Magnetization steps of spins 1 and 3/2 on a chain of three edge-sharing tetrahedra

Sites 1, 2, 7, 8 have spin s = 1; sites 3, 4, 5, 6 have spin s = 3/2. H = Σ J Sᵢ·Sⱼ over 16 bonds:
J = 3 on 3–4, 3–5, 3–6, 4–5, 4–6, 5–6
J = 1 on 1–2, 1–3, 1–4, 2–3, 2–4, 5–7, 5–8, 6–7, 6–8, 7–8
Bound the lowest energy E(S) of each total spin. With M the total Sᶻ, which M are provably the ground state's in H − hM?

Bounds on E(S) are rounded outwards (lower ones down, upper ones up), and the largest ε is rounded up. Gaps, steps and percentages come from the printed numbers.

The polarized state has E(10) = 2×1 + 8×1.5 + 6×6.75 = 54.5. A magnon Σ uᵢS⁻ᵢ lowers this by ε if εuᵢ = Σⱼ J sⱼ(uᵢ − uⱼ). Here Σⱼ J sⱼ is 4 on {1,2,7,8} and 15.5 on {3,4,5,6}, which leads to ε(ε − 5)³(ε − 20)²(ε² − 23ε + 54) = 0. The largest ε is the top root of ε² − 23ε + 54, just under 20.346. With each spin split into 2s spins 1/2, magnons are bosons whose hard cores and SᶻSᶻ repulsion (J > 0) only raise the energy, so E(10 − k) ≥ 54.5 − 20.346k, and ε is the saturation field.

For S = 8, split H − 15.5M into solvable pieces, whose minima add up to a lower bound. S(A) sums the spins on the sites A, and a ⊗ b → c gives the sizes of two spins and of their sum. M′ is a piece's own M:
  −S₁·S₂ is least at 1 ⊗ 1 → 2: −1; likewise S₇·S₈
  0.5 S(1,2,3)² − 3.5M′ is least at spin 5/2: 0.5×8.75 − 3.5×(5/2) = −4.375; likewise S(1,2,4)², S(5,7,8)² and S(6,7,8)²
  1.5 S(3,4,5,6)² − 12M′ is least at spin 3: 1.5×12 − 12×3 = −18
Bonds in several pieces get their full J: 2×1 − 1 = 1 on 1–2 (and bonds equivalent by symmetry). The pieces' fields total 2×3.5 = 7 on 1, 2, 7, 8; 12 + 3.5 = 15.5 on 3, 4, 5, 6. The field missing on single spins costs at most 4×8.5×1 = 34. Subtract the squares' s(s+1) terms, 38. The sum is −2×1 − 4×4.375 − 18 − 34 − 38 = −109.5, so at M = S, E(S) ≥ −109.5 + 15.5S.

A moment bound minimizes ⟨H⟩ requiring only ⟨O†O⟩ ≥ 0 for spin polynomials O of a given degree (at degree 3, scalars and vectors on connected sites), and that S² acts as S(S+1) in the moments used. From degree 2 it also uses two facts about a sector's lowest state: ⟨[H, Sᵢ·Sⱼ×Sₖ]⟩ = 0, and ⟨[O, [H, O]]⟩ ≥ 0 for O = Σ c Sᵢ·Sⱼ. At S = 8 the sizes are 6 (<0.1 s), 53 (<0.1 s) and 207 (0.2 s) moments. Certified bounds on E(S), with the pieces retuned for each S:
S | multiplets | magnons ≥ | pieces ≥ | degree 1 ≥ | degree 2 ≥ | degree 3 ≥ | trial ≤
9 | 7 | 34.154 | 33.000 | 11.908 | 34.149 | 34.154 | 34.155
8 | 28 | 13.808 | 14.500 | −1.886 | 16.753 | 16.767 | 16.768
7 | 80 | −6.538 | −1.000 | −12.986 | 2.290 | 2.320 | 2.321
6 | 178 | −26.884 | −13.500 | −21.598 | −9.282 | −9.221 | −9.219
5 | 322 | −47.230 | −22.000 | −28.041 | −18.043 | −17.918 | −17.910
4 | 482 | −67.576 | −27.500 | −32.723 | −24.158 | −23.895 | −23.865
3 | 598 | −87.922 | −32.500 | −36.043 | −27.544 | −27.399 | −27.390
2 | 601 | −108.268 | −35.250 | −38.311 | −29.637 | −29.564 | −29.560
1 | 451 | −128.614 | −36.500 | −39.728 | −30.879 | −30.844 | −30.842
0 | 168 | −148.960 | −37.000 | −40.409 | −31.455 | −31.444 | −31.443

Relative to the spectrum's width, about 54.5 + 31.443 = 85.943, the worst gaps to the trial energies are 137% for magnons (at S = 0), 6.6% for pieces (at S = 2), 26% for degree 1 (at S = 9), 0.34% for degree 2 (at S = 4) and 0.035% for degree 3 (at S = 4).

M = S is lowest wherever its trial energy − hS is below the lower bound − hS′ of every other spin S′. That proves these steps below saturation:
  M = 0 between h = 0 and −30.844 + 31.443 = 0.599
  M = 1 between h = −30.842 + 31.444 = 0.602 and −29.564 + 30.842 = 1.278
  M = 2 between h = −29.56 + 30.844 = 1.284 and −27.399 + 29.56 = 2.161
  M = 3 between h = −27.39 + 29.564 = 2.174 and −23.895 + 27.39 = 3.495
  M = 4 between h = −23.865 + 27.399 = 3.534 and −17.918 + 23.865 = 5.947
  M = 5 between h = −17.91 + 23.895 = 5.985 and −9.221 + 17.91 = 8.689
  M = 6 between h = −9.219 + 17.918 = 8.699 and 2.32 + 9.219 = 11.539
  M = 7 between h = 2.321 + 9.221 = 11.542 and 16.767 − 2.321 = 14.446
  M = 8 between h = 16.768 − 2.32 = 14.448 and 34.154 − 16.768 = 17.386
  M = 9 between h = 34.155 − 16.767 = 17.388 and 54.5 − 34.155 = 20.345
The widest of these, at 9/10 of the full M, spans 15% of the saturation field.